Energy bounds for the spin-1 XX chain with bonds from the substitution A → AB, B → ABBB

An infinite chain has spins Sₙ of length 1 (ħ = 1). A bond of type A adds SˣₙSˣₙ₊₁ + SʸₙSʸₙ₊₁ to H, and one of type B adds 0.75 (SˣₙSˣₙ₊₁ + SʸₙSʸₙ₊₁). Each site adds 0.5 (Sᶻₙ)². The letters are those of the infinite word that A → AB, B → ABBB generates. Bound the ground-state energy per site, e.

Bounds are rounded outwards (lower ones down, upper ones up). Gaps come from the printed bounds.

The word begins ABABBBABABBBABBBABBBABAB. The letter counts transform by [[1, 1], [1, 3]], with leading eigenvalue 2 + √2, so A and B have frequencies (2 − √2)/2 and √2/2. Counting longer words in the substituted ones gives theirs likewise. Share each term equally among the windows of three spins that hold it. H is the sum of the windows' operators, so e is at least the mean of their lowest levels.

bonds | frequency | operator | lowest level
AB | (2 − √2)/2 | 0.5 (Sˣ₁Sˣ₂ + Sʸ₁Sʸ₂) + 0.375 (Sˣ₂Sˣ₃ + Sʸ₂Sʸ₃) + (1/6) (Sᶻ₁)² + (1/6) (Sᶻ₂)² + (1/6) (Sᶻ₃)² | −0.8701
BA | (2 − √2)/2 | 0.375 (Sˣ₁Sˣ₂ + Sʸ₁Sʸ₂) + 0.5 (Sˣ₂Sˣ₃ + Sʸ₂Sʸ₃) + (1/6) (Sᶻ₁)² + (1/6) (Sᶻ₂)² + (1/6) (Sᶻ₃)² | −0.8701
BB | −1 + √2 | 0.375 (Sˣ₁Sˣ₂ + Sʸ₁Sʸ₂) + 0.375 (Sˣ₂Sˣ₃ + Sʸ₂Sʸ₃) + (1/6) (Sᶻ₁)² + (1/6) (Sᶻ₂)² + (1/6) (Sᶻ₃)² | −0.7178

So e ≥ −0.8071.

On four spins equal shares give −0.7715. Shares may depend on the word, if they still add up along the chain. These optimized and rounded ones do better:

bonds | frequency | operator | lowest level
ABA | (3 − 2√2)/2 | 0.2 (Sˣ₁Sˣ₂ + Sʸ₁Sʸ₂) + 0.3 (Sˣ₂Sˣ₃ + Sʸ₂Sʸ₃) + 0.2 (Sˣ₃Sˣ₄ + Sʸ₃Sʸ₄) + 0.2 (Sᶻ₂)² + 0.2 (Sᶻ₃)² | −0.6472
ABB | (−1 + √2)/2 | 0.2 (Sˣ₁Sˣ₂ + Sʸ₁Sʸ₂) + 0.3 (Sˣ₂Sˣ₃ + Sʸ₂Sʸ₃) + 0.15 (Sˣ₃Sˣ₄ + Sʸ₃Sʸ₄) + 0.2 (Sᶻ₂)² + 0.3 (Sᶻ₃)² | −0.5524
BAB | (2 − √2)/2 | 0.2 (Sˣ₁Sˣ₂ + Sʸ₁Sʸ₂) + 0.6 (Sˣ₂Sˣ₃ + Sʸ₂Sʸ₃) + 0.25 (Sˣ₃Sˣ₄ + Sʸ₃Sʸ₄) + 0.3 (Sᶻ₂)² + 0.3 (Sᶻ₃)² | −0.9711
BBA | (−1 + √2)/2 | 0.2 (Sˣ₁Sˣ₂ + Sʸ₁Sʸ₂) + 0.4 (Sˣ₂Sˣ₃ + Sʸ₂Sʸ₃) + 0.2 (Sˣ₃Sˣ₄ + Sʸ₃Sʸ₄) + 0.2 (Sᶻ₂)² + 0.2 (Sᶻ₃)² | −0.7607
BBB | (−1 + √2)/2 | 0.2 (Sˣ₁Sˣ₂ + Sʸ₁Sʸ₂) + 0.4 (Sˣ₂Sˣ₃ + Sʸ₂Sʸ₃) + 0.15 (Sˣ₃Sˣ₄ + Sʸ₃Sʸ₄) + 0.2 (Sᶻ₂)² + 0.3 (Sᶻ₃)² | −0.6655

So e ≥ −0.7498.

From above, cut the chain into blocks in symmetrized ground states, so that cut bonds average to zero. For example, open blocks have ground energies −1.000 for A, −0.673 for B, −2.480 for ABA, −2.179 for ABB, −2.154 for BAB and −1.880 for BBB. Optimized cuts give e ≤ −0.432 for blocks of up to 2 spins, −0.557 for 4, −0.602 for 6, −0.626 for 8 and −0.640 for 10. With up to six, the main blocks are ABBBA (42% of the spins), BBABB (24%) and ABABB (17%). After 5 substitutions A and B become blocks of 232 and 560 spins that tile the chain with the frequencies of A and B. On them, matrix-product states of bond dimension 16 have energies of at most −161.41 and −390.45, so the mean energy over the mean length gives e ≤ −0.697.

In the optimized lower bounds below, each window may pass to the next any operator on their common spins, which can beat the shares printed above. A gap is the distance to −0.697, as a fraction of that bound's depth below the infinite-temperature energy of 1/3.

spins | words | equal shares | gap | optimized | gap | time
3 | 3 | −0.8071 | 11% | −0.790 | 9.0% | 0.3 s
4 | 5 | −0.7715 | 7.2% | −0.749 | 5.0% | 0.8 s
5 | 6 | −0.753 | 5.4% | −0.729 | 3.1% | 9 s

Hence −0.729 ≤ e ≤ −0.697. The lower bound comes from the optimized windows of five spins in this table, by a separate certificate that is not printed.